Ge–D stretches of dichlorogermane, deuterated, with 3 quanta

In dichlorogermane (SMILES [Cl][GeH2][Cl]), take 2 Ge–D bonds that share their Ge atom (with D in place of H), and no other motion. With Δrᵢ a bond's extension and Morse parameters a = 1.46 Å⁻¹, let xᵢ = aᵢΔrᵢ ∈ ℝ, pᵢ = −i∂/∂xᵢ and yᵢ = 1 − exp(−xᵢ). Masses, angles and B3LYP/def2-SVP force constants, rounded, give in cm⁻¹

H = 18.3(p₁² + p₂²) − 0.42p₁p₂ + 32600(y₁² + y₂²) − 150y₁y₂.

With eigenvalues E₀ ≤ E₁ ≤ … counted by multiplicity, enclose the cluster E₆ to E₉, in which the bonds share 3 quanta. All claims are about this model, not about experiment.

Bounds, including derived ones and the highest Ritz value, are rounded outwards (lower ones down, upper ones up), and the fraction paid for each cross term is rounded up. Percentages come from the printed numbers.

Uncoupled, the Morse levels are 1544.772(v + ½) − 18.3(v + ½)². In products of those states the cluster's diagonal energies are 5950.2 for |30⟩, |03⟩; 6023.2 for |21⟩, |12⟩. Moving one quantum gives elements such as ⟨30|H|21⟩ = −17.1 and ⟨21|H|12⟩ = −19.8; for harmonic bonds 1 and 2 with a single quantum it would be −0.21·42.21 − 75/42.21 = −10.6, where 42.21 is √(32600/18.3). The eigenvalues of this block are the usual local-mode estimate, and are not bounds.

To count levels, pay for each cross term out of its two squares (2|ab| ≤ a² + b²). That leaves 0.988 of the pᵢ² terms and 0.997 of the yᵢ² terms, so H is at least a sum of Morse oscillators with levels 1533.170(v + ½) − 18.0804(v + ½)². It gives E₆ ≥ 5906.6, which is 38.3 too low. But it has just 10 states with at most 3 quanta, and the lowest of the others, |04⟩, proves E₁₀ ≥ 7295.2.

That is 1249 above the highest Ritz value in those 10 products, 6045.95, so Temple's inequality, with that Ritz vector's variance, gives E₉ ≥ 6045.72. For the other levels it would divide by spacings inside the cluster. Lehmann's method needs only the outer gap: if (H − λ)(H − 7295.2) is negative on a j-dimensional space, then E_(10−j) > λ. The table gives the distance between Lehmann's and Ritz's bounds before rounding (but with their floating-point margins), for three levels and for the widest in the cluster, which is also given relative to the cluster's spread of 101.

quanta in the basis | functions | E₀ | E₆ | E₉ | widest | widest/spread | time
≤ 3 | 10 | 1.8×10⁻⁵ | 0.15 | 0.22 | 0.25 | 0.25% | 20 ms
≤ 5 | 21 | 8.1×10⁻⁸ | 0.015 | 0.0074 | 0.021 | 0.021% | 20 ms
≤ 7 | 36 | 3.9×10⁻⁸ | 0.00011 | 4.0×10⁻⁵ | 0.00011 | 0.00011% | 30 ms
≤ 9 | 55 | 5.0×10⁻⁸ | 9.5×10⁻⁷ | 3.9×10⁻⁷ | 9.5×10⁻⁷ | 9.4×10⁻⁷% | 40 ms

The best enclosures are 1535.58473 ≤ E₀ ≤ 1535.58474 and the following. The last column is the Ritz state's weight on products with all quanta in one bond, uncertified.

level | enclosure | block's eigenvalue | which is | weight
E₆ | [5944.86895, 5944.86896] | 5944.9274 | too high | 0.92
E₇ | [5947.21701, 5947.21702] | 5947.2839 | too high | 0.97
E₈ | [6008.61348, 6008.61349] | 6008.6980 | too high | 0.08
E₉ | [6045.84199, 6045.84200] | 6045.9137 | too high | 0.03

The same calculation encloses the lower clusters. The lowest 2 levels of a cluster span [20.526, 20.527] with 1 quantum, [9.3710, 9.3711] with 2 and [2.3480, 2.3481] with 3. So for these Ge–D bonds the span provably shrinks from 1 to 3 quanta.

Gaps and ratios use the printed bounds unless stated. Intermediate decimals and uncertified values are each rounded from full precision.